Weighted clusters for the spin-1/2 XXZ model in a field on a six-coordinated hexagonal net, J = (1, 1), Δ = 3, h = 1.5

Spins 1/2 sit on an infinite six-coordinated hexagonal net. Its 3D cell has six sites (A1 to A6), and A3(0,1,0) is A3 shifted by (0,1,0) cells. Each cell's 18 bonds form two symmetry classes:
class 1, J₁ = 1: A1–A2, A1–A6, A2–A6, A3–A4, A3–A5, A4–A5 (making triangles)
class 2, J₂ = 1: A1–A3(0,1,0), A1–A3(0,1,1), A1–A4(−1,0,0), A1–A4(−1,0,1), A2–A3, A2–A3(0,0,1), A2–A5(−1,0,0), A2–A5(−1,0,1), A4–A6, A4–A6(0,0,−1), A5–A6(0,−1,0), A5–A6(0,−1,−1) (making one-dimensional strands)
H = Σ J (SˣᵢSˣⱼ + SʸᵢSʸⱼ + Δ SᶻᵢSᶻⱼ) − h Σ Sᶻᵢ counts each bond once, with Δ = 3, h = 1.5 and ħ = 1. Bound the ground-state energy per site, e.

Bounds are rounded outwards (lower ones down, upper ones up). Unless stated otherwise, gaps and percentages come from the printed numbers.

Let t₁, t₂ be the means of ⟨SˣSˣ + SʸSʸ⟩ over each class, z₁, z₂ those of ⟨SᶻSᶻ⟩ over each class and m that of ⟨Sᶻ⟩ over the sites. Then e = t₁ + 2t₂ + 3z₁ + 6z₂ − 1.5 m. Let each bond take the field 0.25 |J| from each end. One bond splits by its total Sᶻ, with levels −1.25, −0.25, 0.5, 1. Term by term, e ≥ −3 × 1.25 = −3.7500.

Any state bounds e from above. These repeat a unit along the given cell vectors, perhaps with commuting or disjoint gates on top, so that interval arithmetic can evaluate them on the infinite lattice.
optimized unit | repeated by | e ≤
twelve unentangled spins | (1,2,0) (1,0,0) (0,0,1) | −1.75 + 10⁻⁶
twelve spins with 36 commuting gates exp(−iθSᶻSᶻ), one a bond, in local axes | (1,2,0) (1,0,0) (0,0,1) | −1.8083
one 15-site and one 9-site cluster | (1,2,0) (1,0,1) (1,0,−1) | −1.7783
one 15-site and one 9-site cluster joined by six 4-site gates | (1,2,0) (1,0,1) (1,0,−1) | −1.7997

For Anderson's cluster bound, spread one cell's total couplings, 6 for t₁, 12 for t₂, 18 for z₁, 36 for z₂ and −9 for m, over the matching terms in a cluster, to make an operator W. Averaged over its symmetry copies, ⟨W⟩ = 6e in the ground state, so e ≥ λ/6 for its lowest eigenvalue λ. The weights can be tuned, and other terms added with weights that cancel over equivalent places, since neither changes that average. These are six of 50 clusters tried with tuned weights, each the best trade-off of bound and simplicity in its size range, except V, picked as a weaker contrast:
I, a class-1 bond with three of its nine neighbours and one further site: A1, A2, A6, A5(−1,0,0), A5(−1,0,1), A6(−1,−1,0)
II, A1 with its six neighbours and one further site: A1, A2, A6, A3(0,1,0), A3(0,1,1), A4(−1,0,0), A4(−1,0,1), A2(0,1,0)
III, A1 with its six neighbours and two further sites: A1, A2, A6, A3(0,1,0), A4(−1,0,0), A3(0,1,1), A4(−1,0,1), A1(0,0,1), A1(0,0,−1)
IV, A1 with its six neighbours and four further sites: A1, A2, A6, A3(0,1,0), A4(−1,0,0), A3(0,1,1), A4(−1,0,1), A2(0,1,0), A6(−1,0,0), A1(0,0,1), A1(0,0,−1)
V, a class-2 square with six of its 16 neighbours and two further sites: A1, A3(0,1,0), A1(0,0,−1), A4(−1,0,0), A5(−1,0,0), A5(0,1,0), A2, A6, A2(0,0,−1), A6(0,0,−1), A3, A4
VI, A1 with its six neighbours and six further sites: A1, A2, A6, A3(0,1,0), A4(−1,0,0), A3(0,1,1), A4(−1,0,1), A2(0,1,0), A6(−1,0,0), A1(0,0,1), A1(0,0,−1), A5(−1,1,0), A5(−1,1,1)

The table has certified lower bounds on e, with the number of free weights in brackets. The gap is from a row's best bound to the best trial state's energy, relative to that energy's magnitude, 1.8083.
cluster | sites | bonds by class | equal weights | tuned weights | added pair terms | added three-site terms | gap | seconds
I | 6 | 3+4 | −2.1975 | −2.0112 (10) | none free | −2.0096 (16) | 11% | 0.3
II | 8 | 3+6 | −2.2450 | −1.8674 (13) | −1.8411 (21) | −1.8361 (69) | 1.5% | 2
III | 9 | 3+8 | −2.1398 | −1.8627 (7) | −1.8360 (9) | −1.8320 (21) | 1.3% | 2
IV | 11 | 3+12 | −2.0816 | −1.8500 (10) | −1.8317 (18) | −1.8273 (62) | 1.1% | 11
V | 12 | 9+12 | −2.0011 | −1.9890 (3) | none free | −1.9890 (7) | 10% | 2
VI | 13 | 3+16 | −2.0565 | −1.8488 (13) | −1.8295 (31) | not run | 1.2% | 8
On IV, tuned weights close 85% of the gap from −2.0816, added pair terms 6.7% and added three-site terms 1.6%. The 11 sites of IV beat the 12 of V by 0.1617.

Number the sites of IV from 1 to 11. Each row's terms share its weight evenly.
for | terms | equal weight | mean in a ground state of that W | tuned weight
t₁ | 1–2, 1–3 | 4 | 0.000 | 5.68
t₁ | 2–3 | 2 | −0.500 | 0.32
t₂ | 1–4, 1–5, 1–6, 1–7 | 4 | −0.072 | 7.86
t₂ | 4–8, 5–9, 6–8, 7–9 | 4 | −0.110 | 2.07
t₂ | 4–11, 5–11, 6–10, 7–10 | 4 | −0.110 | 2.07
z₁ | 1–2, 1–3 | 12 | 0.000 | 12.01
z₁ | 2–3 | 6 | −0.250 | 5.99
z₂ | 1–4, 1–5, 1–6, 1–7 | 12 | −0.231 | 34.32
z₂ | 4–8, 5–9, 6–8, 7–9 | 12 | −0.235 | 0.84
z₂ | 4–11, 5–11, 6–10, 7–10 | 12 | −0.235 | 0.84
m | 1 | −9/11 | 0.477 | −4.11
m | 2, 3 | −18/11 | 0.000 | 0.06
m | 4, 5, 6, 7 | −36/11 | −0.468 | −4.49
m | 8, 9 | −18/11 | 0.474 | −0.23
m | 10, 11 | −18/11 | 0.474 | −0.23
Equal weights let m be −0.468 on site 4 but 0.477 on the equivalent site 1. Tuning gives these two terms the weights −1.1 and −4.1, and both means become 0.009 in a mixture of the tuned W's lowest states. For total Sᶻ = −3/2, −1/2, 1/2, 3/2, 5/2, W's lowest levels are −10.7836, −11.1003, −11.1003, −11.0171, −10.9031, and no other sector goes below the least of them. With these rounded weights, interval Cholesky factorization proves W ≥ −11.1004, so e ≥ −1.8501. The table's −1.8500 comes from a separate certificate, with the weights tuned to seven decimals.

That optimum still tells apart operators that the lattice makes equivalent. Added terms equalize the sets (a), (b) and (c) in turn, each the best of up to four tried, using five of the eight further free weights.
set | added terms | mean just before its turn | weight
(a) | Sᶻ₁Sᶻ₈, Sᶻ₁Sᶻ₉ | 0.218 | −6.51
(a) | Sᶻ₄Sᶻ₅, Sᶻ₆Sᶻ₇ | 0.234 | 6.64
(a) | Sᶻ₈Sᶻ₉ | 0.217 | −0.13
(b) | SˣSˣ + SʸSʸ on 1–8, 1–9 | 0.018 | −2.28
(b) | SˣSˣ + SʸSʸ on 4–5, 6–7 | 0.021 | 1.95
(b) | SˣSˣ + SʸSʸ on 8–9 | 0.020 | 0.33
(c) | Sᶻ₁Sᶻ₁₀, Sᶻ₁Sᶻ₁₁ | 0.226 | −4.74
(c) | Sᶻ₄Sᶻ₆, Sᶻ₅Sᶻ₇ | 0.230 | 4.74
The 15 earlier weights are now 5.79, 0.21, 9.66, 1.08, 1.26, 12.02, 5.98, 45.26, −5.48, −3.78, −4.34, 0.02, −4.48, −0.09, −0.11. With this rounding, W ≥ −10.9942, so e ≥ −1.8324, a gain of 0.0177. With unrounded weights, the three steps bring 90%, 5% and 5% of the gain. The table's −1.8317 comes from a separate certificate, with all 18 free weights tuned to seven decimals.

The best lower bound is the table's entry for IV with added three-site terms, whose certificate isn't printed. So −1.8273 ≤ e ≤ −1.8083, which is 0.0583 to 0.0773 below the unentangled state's −1.75. Diagonalizing 12 sites with periods (1,0,0) (0,1,0) (0,0,2) gives an uncertified −1.0914, which the upper bound rules out for the infinite lattice.
uncertified mean | optimum of cluster IV | best trial state | difference × coefficient in e
t₁ | −0.0414 | −0.0251 | 0.0163
t₂ | −0.0652 | −0.0443 | 0.0418
z₁ | −0.0821 | −0.0811 | 0.0030
z₂ | −0.2343 | −0.2419 | −0.0456
m | 0.0022 | 0.0000 | 0.0033
The last column adds up to 0.0188, which differs from cluster IV's gap of 0.0190 owing to rounding.

Retuning cluster IV, without added terms, at other values of h gives these bounds, beside some of its uncertified means:
h | e ≥ | m
0 | −1.8424 | 0.00
0.5 | −1.8435 | 0.004
1 | −1.8461 | 0.01
2 | −1.8552 | 0.01
2.5 | −1.8617 | 0.01
3.5 | −1.8801 | 0.02
Used as a trial state at another h, the original ground state has energy e + (−m)(h − 1.5), which can't be below that row's bound. Since e ≤ −1.8083, h = 3.5 gives m ≤ (−1.8801 + 1.8083)/(−2) ≤ 0.036 and h = 0 gives m ≥ (−1.8424 + 1.8083)/1.5 ≥ −0.023.